Young-diagram inequalities for the SU(3) three-leg ladder

For each n ∈ ℤ, the sites aₙ, bₙ and cₙ have three states (colours), P swaps two sites, and

H = Σₙ [P(aₙ, aₙ₊₁) + P(bₙ, bₙ₊₁) + P(cₙ, cₙ₊₁) + P(aₙ, bₙ) + P(bₙ, cₙ)].

Bound the ground-state energy per cell, e, in exact rationals.

Bounds are rounded outwards (lower ones down, upper ones up), but values after ≈ are rounded to the nearest. The gap and percentages come from the printed bounds.

Averaged over n, let x = ⟨P(aₙ, aₙ₊₁) + P(cₙ, cₙ₊₁)⟩/2, y = ⟨P(bₙ, bₙ₊₁)⟩ and z = ⟨P(aₙ, bₙ) + P(bₙ, cₙ)⟩/2, so that e = 2x + y + 2z. A block here is two groups of sites, with one coupling inside each and one between them. The sum P(A) of all swaps in a group equals Σ(column − row) over the boxes of its Young diagram, which has at most three rows and is written by row lengths. The swaps across are P(A; B) = P(A ∪ B) − P(A) − P(B), and α⊗β → γ gives the diagrams of A, B and A ∪ B. A block's lowest level, averaged over its images under the lattice's symmetries, is a linear inequality on the means, and a linear program combines these.

Single bonds give x ≥ −1, y ≥ −1 and z ≥ −1, so e ≥ −2 − 1 − 2 = −5. Such blocks of three gain nothing in x, y and z alone.

Blocks of four sites:
- P(a₁, b₂; b₁, a₂) is least for [11]⊗[2] → [211], at −2 + 1 − 1 = −2, tied with [2]⊗[11] → [211] and [2]⊗[2] → [22], so x + y + 2z ≥ −2 (the last optimum had −4).
Then e = x + (x + y + 2z) ≥ −1 − 2 = −3. An optimal point is x = −1, y = −1, z = 0. Such blocks of five or six gain nothing in x, y and z alone.

All two-group blocks of up to six among seven consecutive sites (ordered a₁, b₁, c₁, a₂, …), with 10 unknowns, stay at −3.

From above, take products of antisymmetrized blocks. A swap is −1 inside one, and between blocks its mean is the chance of equal colours. Periods of 1, 2, 3 and 4 cells were searched.
- Single sites, repeated every two cells: give colour 1 to a₁, c₁, b₂ and colour 2 to b₁, a₂, c₂. Then x = 0, y = 0 and z = 0, so e ≤ 0.
- Pairs, repeated every three cells: antisymmetrize a₂a₃ in colours {1, 2}, b₂b₃ in colours {2, 3} and c₂c₃ in colours {1, 2}; give colour 1 to b₁ and colour 3 to a₁, c₁. Then x = (4×0 − 2×1)/6 = −1/3, y = (2×0 − 1)/3 = −1/3 and z = (2×0 + 4×1/4)/6 = 1/6, so e ≤ −2/3 ≈ −0.6667.
- Up to three sites, repeated every cell: antisymmetrize a₁b₁c₁ in a singlet. Then x = 1/3, y = 1/3 and z = −1, so e ≤ −1.

Numerically, weighted clusters of 9 sites certify e ≥ −2.735 (1 s for the best cluster tried), and a matrix-product state of bond dimension 32 certifies e ≤ −1.911 (7 s). The gap between the rational bounds −3 and −1 is 2.00, about 56% of the best upper bound's depth below the infinite-temperature energy of 5/3.

The matrix-product state has x = −0.274, y = 0.148 and z = −0.756 (uncertified).

With coupling J on the z bonds, e = 2x + y + 2Jz. Other blocks then matter too:
- P(a₁, b₂, a₃; a₂) is least for [21]⊗[1] → [211], at −2 − 0 = −2, so 2x + z ≥ −2.

J | optimal x, y, z | e ≥
0 to 5/4 | −1, −1, 0 | −3
5/4 to 4 | −1/2, 1/2, −1 | −1/2 − 2J